Sums of squares for a spin-½ chain with XYY, X and Z terms

Each site n ∈ ℤ has a spin ½, with Pauli matrices Xₙ, Yₙ, Zₙ, and

H = Σₙ [−XₙYₙ₊₁Yₙ₊₂ + 2 Xₙ − 1.5 Zₙ].

Bound the ground-state energy per site, e, by writing H as a constant plus squares.

Bounds are rounded outwards (lower ones down, upper ones up). Gaps come from the printed numbers.

Term by term, e ≥ −4.5. Anticommuting terms do better, with a term shared among its translates where that helps: (−0.5X₁Y₂Y₃ − 0.5X₂Y₃Y₄ + 2X₃ − 1.5Z₃)² = 6.75, so e ≥ −√6.75 ≥ −2.599.

A square A†A has a nonnegative mean, and a Pauli string's lies in [−1, 1]. Write ≃ for equality once summed over translates.
A = 5 + 4X₃ − 3Z₃ − X₁Y₂Y₃ − X₂Y₃Y₄ has A†A = 52 + 40X₃ − 30Z₃ − 10X₁Y₂Y₃ − 10X₂Y₃Y₄ ≃ 52 + 40X₁ − 30Z₁ − 20X₁Y₂Y₃.
The summand of H is then ≃ 0.05 A†A − 2.6, so e ≥ −2.6. That does no better than the anticommuting sets.

Matrix-product states of bond dimension χ give e ≤ −2.5779 (χ = 2), −2.584874 (χ = 4) and −2.584876 (χ = 8 to 32). The best product state found has −2.500000, which puts the correlation energy at about 0.084876. Gaps to −2.584876 below are fractions of that.

A semidefinite program finds the best squares built from all strings, of limited length, in a window of sites, with leftover terms of H bounded by their size:

most factors | most sites spanned | window | strings | e ≥ | gap | time
1 | 1 | 4 | 13 | −3.50001 | 11× | 0.02 s
1 | 1 | 12 | 37 | −3.50001 | 11× | 0.03 s
2 | 2 | 4 | 40 | −2.5894 | 5.3% | 0.04 s
2 | 2 | 10 | 112 | −2.58580 | 1.1% | 0.4 s
2 | 3 | 6 | 100 | −2.58512 | 0.29% | 0.3 s
3 | 3 | 4 | 112 | −2.5889 | 4.7% | 0.2 s
3 | 3 | 6 | 208 | −2.584969 | 0.11% | 3 s
2 | 3 | 10 | 184 | −2.58503 | 0.18% | 2 s

So −2.584969 ≤ e ≤ −2.584876. The lower bound comes from the row (3, 3, 6), by a separate certificate that is not printed. The row (2, 3, 6) falls from −2.58512 to −2.58538 when the squares may not use XₙYₙ₊₁ anywhere, −2.58536 without Yₙ, −2.58535 without YₙYₙ₊₁, −2.58534 without Xₙ, −2.58531 without Zₙ, −2.58530 without ZₙYₙ₊₁, −2.58523 without ZₙXₙ₊₁ and −2.58523 without XₙZₙ₊₁. Other strings, which it uses no more than these, were not tested.

uncertified mean | best row's optimum | trial state
XₙYₙ₊₁Yₙ₊₂ | 0.164 | 0.164
Xₙ | −0.781 | −0.782
Zₙ | 0.572 | 0.572